A strict-correlation bound on the ground state of three electrons hopping on 10 sites of a square lattice

A finite lattice model has three spin-½ electrons, at most two per site. The sites are A (0,0), B (1,0), C (2,0), D (0,1), E (2,1), F (3,1), G (0,2), H (1,2), J (2,2), K (1,3):

  A B C
  D   E F
  G H J
    K

The gate-screened pair energy 100(1/r − 1/√(r² + 36)) is rounded to w = 84, 54, 34, 29, 20, 18, 17 at squared distances r² = 1, 2, 4, 5, 8, 9, 10. A pair on one site has w = 130. An attraction −w to each of B, F and J (−130 on the site itself) gives the rounded site energies v = A −121, B −188, C −172, D −101, E −222, F −213, G −80, H −147, J −213, K −92. With n_i counting the particles on site i, the Hamiltonian is Ĥ = T + Σ v_i n_i + W, where W is the total repulsion and T hops with amplitude −t = −15 along the bonds AB, AD, BC, CE, DG, EF, EJ, GH, HJ, HK. E₀ is its lowest eigenvalue.

Bounds are rounded outwards (lower ones down, upper ones up). Gaps come from the printed numbers.

The pair energies are
    A   B   C   D   E   F   G   H   J   K
A 130  84  34  84  29  17  34  29  20  17
B     130  84  54  54  29  29  34  29  18
C         130  29  84  54  20  29  34  17
D             130  34  18  84  54  29  29
E                 130  84  29  54  84  29
F                     130  17  29  54  20
G                         130  84  34  54
H                             130  84  84
J                                 130  54
K                                     130

Upper bounds. Without hopping, the best configuration (list of occupied sites) is BFJ, with repulsion 29 + 29 + 54 = 112 and site energy −614, so E₀ ≤ −502. A trial vector from diagonalizing 450 states of least |S_z| gives E₀ ≤ −525.68, with ⟨n⟩ = A 0.08, B 0.85, C 0.07, D 0.003, E 0.21, F 0.87, G 0.002, H 0.08, J 0.83, K 0.002. Gaps are relative to the 23.68 that hopping gains.

Lower bounds. For any potential u, Ĥ = (T + Σ (v_i + u_i) n_i) + (W − Σ u_i n_i). The first part describes free fermions, and is at least the sum of its lowest filled levels, which are rounded down here. The second is classical, and is at least its minimum over the 210 configurations.
1. Take u = 0. The filled levels sum to −2·241.80 − 214.85 = −698.45. The classical minimum is 54, at AFK. So E₀ ≥ −644.45 (gap 502%).
2. Take u = −v, which leaves bare hopping. The filled levels sum to −2·32.24 − 24.28 = −88.76. The classical minimum is 112 − 614 = −502, at BFJ. So E₀ ≥ −590.76 (gap 275%).
3. Take the mean field of the trial occupations, Σ_{j≠i} w_ij ⟨n_j⟩ + 65⟨n_i⟩, rounded and shifted: u = (34, 46, 89, 21, 130, 66, 0, 60, 69, 8). The filled levels sum to −2·155.05 − 149.17 = −459.27. The classical minimum is 112 − 224 = −112, at AEH (tied with CEH). So E₀ ≥ −571.27 (gap 193%).
4. Maximize over u, which is Kohn–Sham theory with the strictly correlated functional, and round: u = (12, 46, 71, 17, 117, 62, 7, 41, 66, 0). The filled levels sum to −2·160.34 − 152.10 = −472.78. The classical minimum is 133 − 195 = −62, at AEJ (tied with BEH, BEJ, BEK, BFJ, CDJ, CEG, CEH and CFH). So E₀ ≥ −534.78 (gap 38%).

Before u is rounded, mixtures of the free ground states and of the classical minima share one density, A 0.11, B 0.79, C 0.10, D 0.01, E 0.28, F 0.72, G 0.003, H 0.09, J 0.90, K 0.004 (uncertified; rounding makes them total 3.01). The determinant of the filled levels is itself a trial state, with energy at most −496.9, which is worse than not hopping at all. The gap of 9.10 has two sources: the trial vector lies 5.84 above step 4's sum of levels and 3.26 above its classical minimum. Eight of the vector's likeliest configurations are
configuration | repulsion W | Σu | W − Σu above its minimum | probability
BFJ | 29 + 29 + 54 = 112 | 174 | 0 | 0.608
BEJ | 54 + 29 + 84 = 167 | 229 | 0 | 0.084
BEF | 54 + 29 + 84 = 167 | 225 | 4 | 0.066
BFH | 29 + 34 + 29 = 92 | 149 | 5 | 0.054
AFJ | 17 + 20 + 54 = 91 | 140 | 13 | 0.054
CFJ | 54 + 34 + 54 = 142 | 199 | 5 | 0.049
AEJ | 29 + 20 + 84 = 133 | 195 | 0 | 0.010
BEE | 54 + 54 + 130 = 238 | 280 | 20 | 0.0097

Changing the hopping, with u optimized anew and each gap relative to that hopping's gain:
t | E₀ ≥, with u = 0 | E₀ ≥, best u | E₀ ≤ | gap
2 | −604.9 | −502.675 | −502.434 | 56%
5 | −611.8 | −506.15 | −504.70 | 54%
15 | −644.5 | −534.78 | −525.68 | 38%
50 | −803.0 | −711.31 | −686.35 | 14%
200 | −1639.9 | −1572.97 | −1532.22 | 4.0%